A bulk exciton with Rashba coupling in both bands

In effective atomic units, H = ½p² + ½(σ_xp_y − σ_yp_x) + 0.1(τ_xp_y − τ_yp_x) − 1/r describes the relative motion at zero total momentum, with Pauli matrices σ and τ for the two carriers and no exchange. Enclose E, the lowest level with J_z = L_z + (σ_z + τ_z)/2 = 0, odd parity under x → −x combined with σ_xτ_x and odd parity in z, in the 3D continuum.

Bounds are rounded outwards (lower ones down, upper ones up). Gaps and percentages come from the printed numbers.

The mirror parity makes the two helicities opposite, so the couplings subtract. Without the attraction, H₀ has in this sector the lowest band ½p² − √((0.4p_y)² + (0.4p_x)²). Its minimum is at |p| = 0.4, where the energy is E₀ = −0.4²/2 = −0.08. Below, a label (m, spin) stands for its normalized projection on the mirror sector.

Absorbing the coupling into a matrix gauge field costs at most (0.36 + 0.36)/2, so the diamagnetic inequality in z > 0 gives E ≥ −0.125 − 0.36 = −0.485. Giving 0.275p² to the attraction puts its lowest level in this sector, n = 2, at −0.125/0.55. Then the band of H₀ − 0.275p² starts at −0.4²/0.9 = −8/45. Together, E ≥ −0.4051. From above, the trial function r e^(−λr) with nℓ, m, spin = 2p, 0, ↑↓ has ⟨H⟩ = 0.5λ² − 0.5λ, and λ = 0.5 gives E ≤ −0.125.

To prove E ≥ ε, show that H − ε has no negative eigenvalue. For a share t of the kinetic energy, write H − ε = [t(p² + λ²)/2 − 1/r] + W. The bracket is diagonal in the Sturmians, which are Coulomb functions with the common exponent λ and ⟨1/r⟩ = 1. Its entries are tλn − 1, with n = radial nodes + ℓ + 1, so only the first few are negative. If W ≥ 0, then W ≥ WP(PWP)⁻¹PW for any projector P (Aronszajn), and with P on a few Sturmians that leaves a finite matrix. For one function φ, with w = ⟨s, Wφ⟩ on each Sturmian s, the determinant changes sign, so that one negative eigenvalue is lifted, if ⟨φ, Wφ⟩ + Σw²/(tλn − 1) < 0. Sturmians left out of a table have w = 0.

Take t = 0.48, λ = 0.8 and ε = −0.318. Then the band of H₀ − 0.24p² starts at −0.4²/1.04 = −2/13. That is at least ε + tλ²/2 = −0.1644, so W ≥ 0. For the single Sturmian φ with nℓ, m, spin = 2p, 0, ↑↓,
  Wφ = [0.832/r − 0.002 + ½(σ_xp_y − σ_yp_x) + 0.1(τ_xp_y − τ_yp_x)]φ.
The table has each operator's element between s and φ at λ = 1. By scaling, w is their sum with the weights −0.002/0.8 = −0.0025, 0.5 and 0.1, plus 0.832 for s = φ.
s (nℓ, m, spin) | overlap | σ_xp_y − σ_yp_x | τ_xp_y − τ_yp_x | w | tλn − 1 | w²/(tλn − 1)
2p, 0, ↑↓ | 2 | 0 | 0 | 0.8270 | −0.232 | −2.948
3p, 0, ↑↓ | −1 | 0 | 0 | 0.002500 | 0.152 | 4.1e-5
3d, 1, ↓↓ | 0 | −√2 | √2 | −0.5657 | 0.152 | 2.105
The last column and ⟨φ, Wφ⟩ = 0.8270 add up to −0.016 < 0. That lifts the bracket's only negative entry, so E ≥ −0.318.

Now P takes all Sturmians with n ≤ N. The upper bound is Rayleigh–Ritz's in the same shells, with its own λ, and both are checked in interval arithmetic.
N | functions | λ | t | lower | upper | gap/binding | seconds, given λ
2 | 1 | 0.8 | 0.48 | −0.318 | −0.12 | 1.2 | 0.008
3 | 3 | 0.75 | 0.43 | −0.264 | −0.219 | 0.28 | 0.007
4 | 6 | 0.7 | 0.43 | −0.2458 | −0.2340 | 0.074 | 0.008
6 | 15 | 0.7 | 0.417 | −0.23976 | −0.23937 | 0.0024 | 0.01
8 | 28 | 0.7 | 0.417 | −0.2395981 | −0.2395881 | 6.3e-5 | 0.01
11 | 55 | 0.7 | 0.41 | −0.239594434 | −0.239594403 | 1.9e-7 | 0.01
The binding energy obeys 0.159594403 ≤ E₀ − E ≤ 0.159594434, and relative gaps use its lower end. The earlier lower bounds fall short of the best upper one by 154% (diamagnetic inequality), 104% (shared kinetic energy) and 49% (one-function projection).

Perturbation theory from −1/8 adds −0.16 (ℓ = 2) at second order. Its total, −0.2850, is below the best lower bound by 28% of the binding energy.

Keeping only the lowest angular momenta, at N = 8 and the same λ, with t searched afresh:
max ℓ | its weight in ψ at N = 11 (uncertified) | lower | upper
1 | 0.5292 | −0.313 | −0.12
2 | 0.3639 | −0.262 | −0.220
3 | 0.0815 | −0.2448 | −0.2347
4 | 0.0213 | −0.24045 | −0.23874
5 | 0.0034 | −0.23973 | −0.23942

The best Ritz function's moments (uncertified), with the first trial's in brackets, are ⟨1/r⟩ ≈ 0.283 (0.250), ⟨r⟩ ≈ 4.36 (5.00), ⟨σ_xp_y − σ_yp_x⟩ ≈ −0.491 (0), ⟨τ_xp_y − τ_yp_x⟩ ≈ 0.491 (0) and ⟨σ·τ⟩ ≈ −1.46 (−3.00).

Other levels, bounded the same way:
sector | level | lower | upper | level − E ≥ | ≤
J_z = 0, even mirror parity, even in z | 1 | −0.79632 | −0.79631 | −0.55673 | −0.55671
J_z = 0, odd mirror parity, even in z | 1 | −0.64281 | −0.64280 | −0.40322 | −0.40320
J_z = 1, even in z | 1 | −0.73430 | −0.73424 | −0.49471 | −0.49464

Varying a factor on the coupling:
factor | E₀ | binding at least | at most
0.3 | −0.0072 | 0.13120 | 0.13121
0.7 | −0.0392 | 0.14777 | 0.14778
1 | −0.08 | 0.15959 | 0.15960
1.4 | −0.1568 | 0.17255 | 0.17256